Effective mass along ∇x from the ground state's density, in an orthorhombic lattice with space group Pmmm

In the infinite continuum, H = −∇² + (∇²√ρ)/√ρ has ground state √ρ, where

ρ = 1 + 0.2 C₁ + 0.15 C₂ + 0.25 C₃
C₁ = cos x
C₂ = cos x cos y
C₃ = cos x cos z

The coordinates are the phases of the reciprocal basis vectors, in which ∇² = ∂x² + 1.5∂y² + 2∂z². For small k along ∇x the lowest band is φ|k|². Bound φ = m/m*, which is also a mean-field condensate's superfluid fraction at this density.

Bounds are rounded outwards (lower ones down, upper ones up). Percentages come from the printed numbers.

For periodic u, the state √ρ exp(iκ(x + u)) has energy κ²J, where J = ⟨ρ|∇(x + u)|²⟩ is a mean over the cell. The best u is exact to order κ², so φ = min J. Term by term, 0.4 ≤ ρ ≤ 1.6, so φ ≥ 0.4. By Cauchy–Schwarz, any conserved current also gives a lower bound. A uniform one gives φ ≥ 1/⟨1/ρ⟩ ≥ 0.95, and straight streamlines (Leggett) the mean of each line's harmonic mean, φ ≥ 0.95. At fixed x, ρ averages to 1 + 0.2 cos x, so the best u(x) gives the harmonic mean of that, φ ≤ 0.980.

Any u has a residual r = ∇·ρ∇(x + u), and correcting it would lower J by exactly ⟨r (−∇·ρ∇)⁻¹ r⟩. Replacing ρ there by its extremes puts the minimum between J − R/0.4 and J − R/1.6, where R = ⟨r (−∇²)⁻¹ r⟩. These nine waves are needed, with −∇²f = tf:

wave | t | mean square
f₁ = sin x | 1 | 1/2
f₂ = sin x cos y | 2.5 | 1/4
f₃ = sin x cos z | 3 | 1/4
f₄ = sin 2x | 4 | 1/2
f₅ = sin 2x cos y | 5.5 | 1/4
f₆ = sin 2x cos z | 6 | 1/4
f₇ = sin 2x cos y cos z | 7.5 | 1/8
f₈ = sin 2x cos 2y | 10 | 1/4
f₉ = sin 2x cos 2z | 12 | 1/4

∇x·∇C₁ = −f₁, ∇x·∇C₂ = −f₂ and ∇x·∇C₃ = −f₃. So u = 0 has r = −0.2 f₁ − 0.15 f₂ − 0.25 f₃ and R = 0.2²×(1/2)/1 + 0.15²×(1/4)/2.5 + 0.25²×(1/4)/3 ≈ 0.02746, giving 0.931 ≤ φ ≤ 0.983, which gains nothing from below. Next vary u in f₁, f₂ and f₃.

−∇·(C₁∇f₁) = f₄
−∇·(C₂∇f₁) = f₅
−∇·(C₃∇f₁) = f₆
−∇·(C₁∇f₂) = (7/4) f₅
−∇·(C₂∇f₂) = (1/2) f₄ + (5/4) f₈
−∇·(C₃∇f₂) = (7/4) f₇
−∇·(C₁∇f₃) = 2 f₆
−∇·(C₂∇f₃) = 2 f₇
−∇·(C₃∇f₃) = (1/2) f₄ + (3/2) f₉

With coefficients c₁, c₂ and c₃, J = 1 + 0.2 c₁ + 0.075 c₂ + 0.125 c₃ + 0.5 c₁² + 0.625 c₂² + 0.75 c₃². Near its minimum, u = −0.2 f₁ − 0.06 f₂ − 0.08 f₃ has J ≈ 0.97255 and
r = −0.01 f₃ + 0.0545 f₄ + 0.051 f₅ + 0.082 f₆ + 0.05025 f₇ + 0.01125 f₈ + 0.03 f₉.
Then R ≈ 0.000842 (its largest parts being 44% from f₄, 33% from f₆ and 14% from f₅), so 0.9704 ≤ φ ≤ 0.9721. The best u has the symmetry of ∇x·∇ρ, and all such waves up to a cutoff give:

symmetrized waves in u | J ≤ | φ ≥ | φ ≤ | width/(1 − φ) | time
3 with t ≤ 3 | 0.9726 | 0.9704 | 0.9721 | 6.0% | 1 ms
7 with t ≤ 6 | 0.97174 | 0.97145 | 0.97167 | 0.77% | 0.8 ms
16 with t ≤ 11 | 0.971641 | 0.971550 | 0.971618 | 0.24% | 1 ms
36 with t ≤ 20.5 | 0.9715998 | 0.9715976 | 0.9715993 | 0.0060% | 1 ms
80 with t ≤ 36 | 0.97159871 | 0.97159862 | 0.97159869 | 0.00025% | 2 ms

So 1.02923152 ≤ m*/m ≤ 1.02923160. Second order in ρ − 1 gives 1 − 0.02746, which is provably too high, by about 3.3% of 1 − φ. Along ∇y, φ lies in [0.9965, 0.9966], so that direction is lighter. Along ∇z, φ lies in [0.9891, 0.9892], so that direction is lighter.

Changing the modulation gives:

ρ | second order | certified φ
1 + 0.1 C₁ + 0.075 C₂ + 0.125 C₃ | 0.9931 | [0.9930, 0.9931]
1 + 0.15 C₂ + 0.25 C₃ | 0.9925 | [0.9924, 0.9925]
1 + 0.2 C₁ + 0.25 C₃ | 0.9748 | [0.9741, 0.9742]
1 + 0.2 C₁ + 0.15 C₂ | 0.9778 | [0.9773, 0.9774]